Blume–Capel model on the checkerboard lattice, with J₁, J₂, J₂′, J₃, J₄ and D

The infinite checkerboard lattice consists of the integer points (x, y) with x + y odd, with metric R² = x² + y². Only symmetries that also keep the grid of points with x and y both even count. Each site has a spin S = 0 or ±1, and H = Σ J SᵢSⱼ + Σ D Sᵢ², counting each pair once, with couplings labelled by symmetry class.

class | R² | example | pairs per site
1 | 2 | (1,0) to (0,1) | 2
2 | 4 | (−1,0) to (1,0) | 1
2′ | 4 | (0,1) to (2,1) | 1
3 | 8 | (−1,0) to (1,2) | 2
4 | 10 | (3,0) to (0,1) | 4

Bound the ground-state energy per site, E₀, for (J₁, J₂, J₂′, J₃, J₄, D) = (−5, −1, −1, 1, 1, 1), (−12, 9, 9, 3, 8, 28) and (10, 1, 6, 7, −7, 17).

With spatial averages Q = ⟨S²⟩ and C = ⟨SᵢSⱼ⟩, the energy per site is E = 2J₁C₁ + J₂C₂ + J₂′C₂′ + 2J₃C₃ + 4J₄C₄ + DQ. An inequality that holds in every state of a small cluster can be averaged over all the cluster's symmetry images. That makes it a linear constraint on these moments in any configuration, periodic or not. Below, a, b, c, … are the values on a cluster's sites, in order, and brackets give the classes of their pairs. Each step adds a constraint that the last optimum violates, and minimizes E again. The steps were picked from a wider search, with the final certificate known.

For (−5, −1, −1, 1, 1, 1), E = Q − 10C₁ − C₂ − C₂′ + 2C₃ + 4C₄. Term by term, E ≥ −18 at the moments (Q, C₁, C₂, C₂′, C₃, C₄) = (0, 1, 1, 1, −1, −1).
On the pair a (0,1), b (2,1) [in class 2′], the integer N = a−b has ⟨N⟩ = 0 and ⟨N²⟩ = 2Q − 2C₂′, so N(N−1) ≥ 0 gives L₁ = Q − C₂′ ≥ 0. It was −1 at the last optimum; now linear programming gives E ≥ −17 at (0, 1, 1, 0, −1, −1).
On the straight row a (0,−1), b (1,0), c (2,1) [ab, bc in class 1; ac in 3], (a−2b+c)(a−2b+c−1) ≥ 0 gives L₂ = 3Q − 4C₁ + C₃ ≥ 0. It was −5; now E ≥ −13 at (1, 1, 1, 1, 1, −1).
On (1,0), (3,0), (0,1) [ac in 1; ab in 2; bc in 4], (2a−b−c)(2a−b−c−1) ≥ 0 gives L₃ = 3Q − 2C₁ − 2C₂ + C₄ ≥ 0. It was −2; now E ≥ −12 at (1, 1, 0, 1, 1, −1).
On (1,0), (−2,1), (0,1) [ac in 1; bc in 2′; ab in 4], (2c−a−b)(2c−a−b−1) ≥ 0 gives L₄ = 3Q − 2C₁ − 2C₂′ + C₄ ≥ 0. It was −2; now E ≥ −11 at (1, 1, 0, 0, 1, −1).
On the sites of L₃, −ab − ac + bc ≥ −1 in all 3³ states, so L₅ = 1 − C₁ − C₂ + C₄ ≥ 0. It was −1; now E ≥ −10 at (1, 1, −1, 0, 1, −1).
On the sites of L₄, ab − ac − bc ≥ −1 in all 3³ states, so L₆ = 1 − C₁ − C₂′ + C₄ ≥ 0. It was −1; now E ≥ −9 at (1, 1, −1, −1, 1, −1).
On the rectangle a (0,−1), b (−1,0), c (2,1), d (1,2) [ab, cd in 1; ac, bd in 3; ad, bc in 4], N = b+c−a−d has ⟨N⟩ = 0 and ⟨N²⟩ = 4Q − 4C₁ − 4C₃ + 4C₄, so N(N−1) ≥ 0 gives L₇ = Q − C₁ − C₃ + C₄ ≥ 0. It was −2, but (1, 3/5, −3/5, −3/5, −3/5, −1) still reaches −9.
On the sites of L₂, −ab + ac − bc ≥ −1 in all 3³ states, so L₈ = 1 − 2C₁ + C₃ ≥ 0. It was −4/5; now E ≥ −19/3 at (1, 1/3, −1/3, −1/3, −1/3, −1).
On (0,−1), (3,0), (1,2) [bc in 3; ab, ac in 4], ab + ac + bc ≥ −1 in all 3³ states, so L₉ = 1 + C₃ + 2C₄ ≥ 0. It was −4/3; now E ≥ −6 at (1, 1/2, 0, 0, 0, −1/2).
The certificate is E + 6 = L₅ + L₆ + (3/2)L₇ + (13/4)L₈ + (1/4)L₉ + (1/2)(1 − Q), in which no term is negative. From above, a search of periodic cells suggests S = −1 where x − y ≡ 1, 3 mod 8; otherwise S = +1 (8-site cell). Per cell SᵢSⱼ sums to 8 over 16, 0 over 8, 0 over 8, 0 over 16 and −16 over 32 pairs, which matches the optimum, so E₀ = −6.
Relative to the ordering energy (a uniformly random configuration’s energy minus this one’s), 2/3 + 6 = 20/3, the gap went 180%, 165%, 105%, 90%, 75%, 60%, 45%, 45%, 5.0%, 0, and dropping one constraint reopens it to 11% (L₅), 11% (L₆), 45% (L₇), 28% (L₈) or 5.0% (L₉). For general couplings the multipliers are −J₂ on L₅, −J₂′ on L₆, (J₂ + J₂′ + 2J₄ − J₁ − 2J₃)/2 on L₇, (J₂ + J₂′ + 2J₃ − 3J₁ − 2J₄)/4 on L₈, (J₁ + J₂ + J₂′ + 2J₃ + 6J₄)/4 on L₉ and (J₂ + J₂′ + 2J₄ − J₁ − 2J₃ − 2D)/2 on (1 − Q). Varying J₂′ alone, the proof holds for −2 ≤ J₂′ ≤ 0. Below −2 the structure is beaten by S = +1 everywhere, with moments (1, 1, 1, 1, 1, 1).

For (−12, 9, 9, 3, 8, 28), E = 28Q − 24C₁ + 9C₂ + 9C₂′ + 6C₃ + 32C₄. With L₁ to L₉, E ≥ −206/7 at (0, −1/14, −1, −1, −2/7, −5/14).
On (3,0), (0,1) [in class 4], a² + ab ≥ 0 in all 3² states, so L₁₀ = Q + C₄ ≥ 0. It was −5/14; now E ≥ −344/13 at (5/13, 3/13, −1, −1, −3/13, −5/13).
On (−1,0), (1,0), (0,1) [ac, bc in 1; ab in 2], (2c−a−b)(2c−a−b−1) ≥ 0 gives L₁₁ = 3Q − 4C₁ + C₂ ≥ 0. It was −10/13; now E ≥ −248/11 at (5/11, 1/11, −1, −1, −1/11, −5/11).
On (0,−1), (3,0), (0,1) [ac in 2; ab, bc in 4], ab + ac + bc ≥ −1 in all 3³ states, so L₁₂ = 1 + C₂ + 2C₄ ≥ 0. It was −10/11; now E ≥ −254/13 at (5/13, 3/13, −3/13, −1, −3/13, −5/13).
On a (1,0), b (−2,1), c (0,1), d (1,2) [ac, cd in 1; ad, bc in 2′; ab, bd in 4], a² + b² + d² + 2ab − ac + 2ad − bc + 2bd − cd ≥ 0 in all 3⁴ states, so L₁₃ = 3Q − 2C₁ + C₂′ + 4C₄ ≥ 0. It was −24/13; now E ≥ −44/3 at (1/3, 0, −1, −1, −1, 0).
On (−1,0), (1,0) [in class 2], a² + b² + 2ab ≥ 0 in all 3² states, so L₁₄ = Q + C₂ ≥ 0. It was −2/3; now E ≥ −29/3 at (2/3, 1/6, −2/3, −1, −2/3, −1/6).
On the centred square a (0,−1), b (2,−1), c (1,0), d (0,1), e (2,1), add these lines, whose means follow the arrows:
  2c² + a² + b² + d² + e² → 6Q
  −3(ac + bc + cd + ce) → −12C₁
  2(ad + be) → 4C₂
  2(ab + de) → 4C₂′
  2(ae + bd) → 4C₃
Over 3⁵ states the least sum is 0, so L₁₅ = 3Q − 6C₁ + 2C₂ + 2C₂′ + 2C₃ ≥ 0. It was −11/3; now E ≥ −123/31 at (11/31, 3/62, −11/31, 10/31, −11/31, −10/31).
On a (0,−1), b (1,0), c (3,0), d (0,1) [ab, bd in 1; ad, bc in 2; ac, cd in 4], a² + c² + d² − ab + 2ac + 2ad − bc − bd + 2cd ≥ 0 in all 3⁴ states, so L₁₆ = 3Q − 2C₁ + C₂ + 4C₄ ≥ 0. It was −21/31; now E ≥ −16/5 at (2/5, −1/5, −2/5, −2/5, −2/5, −3/10).
On a (1,−2), b (0,−1), c (1,0), d (3,0), e (0,1), f (2,1), add:
  4e² + a² + b² + d² + f² → 8Q
  2(ab + df) − (bc + cf) − 2ce → 0, in class 1
  4be − cd → 3C₂
  4ef − ac → 3C₂′
  2(ad + bf) → 4C₃
  4(ae + de) + 2(af + bd) → 12C₄
Over 3⁶ states the least sum is 0, so L₁₇ = 8Q + 3C₂ + 3C₂′ + 4C₃ + 12C₄ ≥ 0. It was −22/5; now E ≥ −1 at (2/3, 1/6, −1/3, −1/3, 1/6, −1/3).
The certificate is E + 1 = L₁₂ + (7/2)L₁₃ + 2L₁₅ + (5/2)L₁₆ + (1/2)L₁₇. Take S = −1 where x − y ≡ 0 mod 3; S = +1 for 1; otherwise S = 0 (6-site cell). Per cell SᵢSⱼ sums to 2 over 12, −2 over 6, −2 over 6, 2 over 12 and −8 over 24 pairs, which matches the optimum, so E₀ = −1.
Relative to the ordering energy, 56/3 + 1 = 59/3, the gap went 145%, 129%, 110%, 94%, 69%, 44%, 15%, 11%, 0, and dropping one constraint reopens it to 2.5% (L₁₂), 9.2% (L₁₃), 33% (L₁₅), 7.7% (L₁₆) or 11% (L₁₇). The simpler choice of S = 0 everywhere has moments (0, 0, 0, 0, 0, 0), so the certificate's nonzero term is L₁₂ = 1, and it lies 1 above the lower bound.

For (10, 1, 6, 7, −7, 17), E = 17Q + 20C₁ + C₂ + 6C₂′ + 14C₃ − 28C₄. With L₁ to L₁₇, E ≥ −68 at (0, −1, 0, −1, −1, 1).
On the sites of L₁₀, (a−b)(a−b−1) ≥ 0 gives L₁₈ = Q − C₄ ≥ 0. It was −1; now E ≥ −52 at (1, −1, −1, −1, −1, 1).
On (1,0), (−2,1), (1,2) [ac in 2′; ab, bc in 4], (a−2b+c)(a−2b+c−1) ≥ 0 gives L₁₉ = 3Q + C₂′ − 4C₄ ≥ 0. It was −2; now E ≥ −40 at (1, −1, −1, 1, −1, 1).
On the sites of L₁₂, (a−2b+c)(a−2b+c−1) ≥ 0 gives L₂₀ = 3Q + C₂ − 4C₄ ≥ 0. It was −2; now E ≥ −38 at (1, −1, −1, −1, −1, 1/2).
On the sites of L₂, ab + ac + bc ≥ −1 in all 3³ states, so L₂₁ = 1 + 2C₁ + C₃ ≥ 0. It was −2; now E ≥ −18 at (1, 0, −1/4, −1/4, −1, 11/16).
On the sites of L₉, −ab − ac + bc ≥ −1 in all 3³ states, so L₂₂ = 1 + C₃ − 2C₄ ≥ 0. It was −11/8; now E ≥ −242/17 at (13/17, −11/34, −13/17, −1, −6/17, 11/34).
On the sites of L₁₅, add:
  2c² + a² + b² + d² + e² → 6Q
  3(ac + bc + cd + ce) → 12C₁
  2(ad + be) → 4C₂
  2(ab + de) → 4C₂′
  2(ae + bd) → 4C₃
Over 3⁵ states the least sum is 0, so L₂₃ = 3Q + 6C₁ + 2C₂ + 2C₂′ + 2C₃ ≥ 0. It was −66/17; now E ≥ −38/3 at (2/9, −2/9, 2/3, 2/9, −5/9, 2/9).
On a (2,−1), b (−1,0), c (0,1), d (1,2) [bc, cd in 1; ac, bd in 3; ab, ad in 4], a² + b² + d² − 2ab − ac − 2ad + bc + 2bd + cd ≥ 0 in all 3⁴ states, so L₂₄ = 3Q + 2C₁ + C₃ − 4C₄ ≥ 0. It was −11/9; now E ≥ −12 at (1, −1/2, 1, −1, 0, 1/2).
On a (1,−2), b (0,−1), c (2,−1), d (−1,0), e (1,0), f (3,0), g (0,1), k (2,1), l (1,2), add:
  6(a² + b² + c² + g² + k² + l²) → 36Q
  6(be + ce + eg + ek) + 4(ab + ac + gl + kl) − 2(bd + cf + dg + fk) → 32C₁
  −4(de + ef) → −8C₂
  12(bc + gk) − 4(ae + el) → 16C₂′
  7(ad + af + dl + fl) → 28C₃
  −6(bf + cd + dk + fg) − 12(ag + ak + bl + cl) → −72C₄
Over 3⁹ states the least sum is −16, so L₂₅ = 4 + 9Q + 8C₁ − 2C₂ + 4C₂′ + 7C₃ − 18C₄ ≥ 0. It was −6; now E ≥ −7 at (1/3, 0, 1/3, 1/6, −1, 0).
The certificate is E + 7 = (5/6)L₂₁ + (17/6)L₂₂ + (4/3)L₂₃ + (11/6)L₂₄ + (5/6)L₂₅. Take S = −1 where 3x + y ≡ 1, 3 mod 8; otherwise S = +1 (8-site cell). Per cell SᵢSⱼ sums to −8 over 16, 0 over 8, 0 over 8, 0 over 16 and 16 over 32 pairs, and the moments are (1, −1/2, 0, 0, 0, 1/2), so E₀ = −7.
Relative to the ordering energy, 34/3 + 7 = 55/3, the gap went 333%, 245%, 180%, 169%, 60%, 39%, 31%, 27%, 0, and dropping one constraint reopens it to 6.8% (L₂₁), 15% (L₂₂), 24% (L₂₃), 8.9% (L₂₄) or 27% (L₂₅). The simpler choice of S = −1 where y ≡ 0 mod 3; S = +1 for 1; otherwise S = 0 (6-site cell) has moments (2/3, −1/3, 1/6, 1/6, −1/3, 1/6), so the certificate's nonzero terms are L₂₂ = 1/3, L₂₄ = 1/3 and L₂₅ = 7/3, and it lies (17/6)·(1/3) + (11/6)·(1/3) + (5/6)·(7/3) = 7/2 above the lower bound.

The searches whose results were kept took 0.7 s.